Ground-state bootstrap of three planar rotors with chiral coupling

The angles φⱼ have period 2π, and nⱼ = −i ∂/∂φⱼ has no cut-off. H = n₁² + n₂² + n₃² + V, with
  V = 2 cos φ₁ + 2 cos φ₂ + 2 cos φ₃ + 2 sin(φ₁ − φ₂) + 2 sin(φ₂ − φ₃).
Bound the ground energy E₀ on both sides.

Bounds, including derived ones, are rounded outwards (lower ones down, upper ones up). Gaps and growth factors come from the printed numbers.

The ground state is invariant under (φ₁, φ₂, φ₃) → (−φ₃, −φ₂, −φ₁). For an angle θ, write i[H, θ] = 2κm with [θ, m] = i, and V′ = i[m, V]. The stationarity of m sin tθ is the recursion 2κt⟨m cos tθ m⟩ = ⟨V′ sin tθ⟩ − ½κt³⟨cos tθ⟩. For instance, at t = 1:
  θ = φ₁: κ = 1, m = n₁, V′ = −2 sin φ₁ + 2 cos(φ₁ − φ₂)
    ⟨m cos θ m⟩ = −0.5 − 0.25⟨cos φ₁⟩ + 0.5⟨sin φ₂⟩ + 0.5⟨cos 2φ₁⟩ + 0.5⟨sin(2φ₁ − φ₂)⟩
  θ = φ₁ − φ₂: κ = 2, m = 0.5n₁ − 0.5n₂, V′ = −sin φ₁ + sin φ₂ + 2 cos(φ₁ − φ₂) − cos(φ₂ − φ₃)
    ⟨m cos θ m⟩ = −0.125⟨cos φ₁⟩ − 0.125⟨cos φ₂⟩ − 0.125⟨sin(φ₁ − φ₃)⟩ − 0.25⟨cos(φ₁ − φ₂)⟩ + 0.125⟨cos(2φ₁ − φ₂)⟩ + 0.125⟨cos(φ₁ − 2φ₂)⟩ + 0.25⟨sin(2φ₁ − 2φ₂)⟩ − 0.125⟨sin(φ₁ − 2φ₂ + φ₃)⟩
  θ = φ₂: κ = 1, m = n₂, V′ = −2 sin φ₂ − 2 cos(φ₁ − φ₂) + 2 cos(φ₂ − φ₃)
    ⟨m cos θ m⟩ = −0.5 − 0.5⟨sin φ₁⟩ − 0.25⟨cos φ₂⟩ + 0.5⟨sin φ₃⟩ + 0.5⟨cos 2φ₂⟩ + 0.5⟨sin(φ₁ − 2φ₂)⟩ + 0.5⟨sin(2φ₂ − φ₃)⟩

For a real periodic F, H is the local energy ε = (H exp F)/exp F plus a positive form in the operators ∂ⱼ − ∂ⱼF. Take
  F = −0.6 cos φ₁ − 0.5 cos φ₂ − 0.6 cos φ₃ − 0.4 sin(φ₁ − φ₂) − 0.4 sin(φ₂ − φ₃)
  ∂₁F = 0.6 sin φ₁ − 0.4 cos(φ₁ − φ₂)
  ∂₂F = 0.5 sin φ₂ + 0.4 cos(φ₁ − φ₂) − 0.4 cos(φ₂ − φ₃)
  ∂₃F = 0.6 sin φ₃ + 0.4 cos(φ₂ − φ₃)
  ε = −0.805 + 1.4 cos φ₁ − 0.2 sin φ₁ + 1.5 cos φ₂ + 1.4 cos φ₃ + 0.2 sin φ₃ + 0.18 cos 2φ₁ + 0.16 cos(φ₁ − φ₃) + 1.2 sin(φ₁ − φ₂) + 0.125 cos 2φ₂ + 1.2 sin(φ₂ − φ₃) + 0.18 cos 2φ₃ + 0.24 sin(2φ₁ − φ₂) + 0.2 sin(φ₁ − 2φ₂) + 0.2 sin(2φ₂ − φ₃) + 0.24 sin(φ₂ − 2φ₃) − 0.16 cos(2φ₁ − 2φ₂) + 0.16 cos(φ₁ − 2φ₂ + φ₃) − 0.16 cos(2φ₂ − 2φ₃)
A sum of squares proves ε ≥ −5.3, so E₀ ≥ −5.3.

At level L, an operator O combines products of up to L of V's exponentials, and of up to L − 1 with one nⱼ. Every state has ⟨O†O⟩ ≥ 0, and the ground state is stationary and has ⟨O†[H, O]⟩ ≥ 0 too. The least and greatest ⟨H⟩ that they allow bound E₀, by exactly checked semidefinite duals. The gap is from the lower bound to the best trial energy, relative to the zero-point energy, E₀ − min V ≈ 3.51.

L | operators | lower, from ⟨O†O⟩ alone | lower | upper | gap | seconds
1 | 14 | −4.50 | −4.41 | none | 0.076 | 0.09
2 | 78 | −4.163 | −4.1470 | −2.66 | 0.0013 | 15

Trial states give E₀ ≤ −4.04 (a product state) and E₀ ≤ −4.1423 (all |nⱼ| ≤ 9). With constraints left out at level 2:

restriction | lower | distance from the best trial energy grows by
only multiples of one term's angle | −4.1514 | ×1.9
⟨O†[H, O]⟩ ≥ 0 only at level 1, stationarity kept | −4.161 | ×4.0
no new operator uses φ₁ or φ₃ | −4.172 | ×6.3

The constraints bound other means too. The last two columns are uncertified.

mean of | certified at level 2, with ⟨H⟩ ≤ the trial energy | an optimum of ⟨O†O⟩ ≥ 0 at level 1 | product state
sin(φ₁ − φ₂) | [−0.4530, −0.4475] | −0.47 | −0.41
cos φ₁ | [−0.5822, −0.5745] | −0.57 | −0.60
cos φ₂ | [−0.806, −0.794] | −0.79 | −0.82
n₁² | [0.468, 0.489] | 0.37 | 0.49

O = −0.8 cos φ₁ − 0.5 sin φ₁ − sin φ₂ + 0.8 cos φ₃ − 0.5 sin φ₃ + 0.1 sin(φ₁ − φ₂) − 0.1 sin(φ₂ − φ₃) has zero mean, ⟨O[H, O]⟩ ≤ 1.844 and ⟨O²⟩ ≥ 1.057, so E₁ − E₀ ≤ 1.745 (diagonalization gives 1.560). The harmonic approximation min V + ½Σω, with min V ≈ −7.657 and ω ≈ 1.78, 2.38, 3.48, gives −3.837, which is provably too high.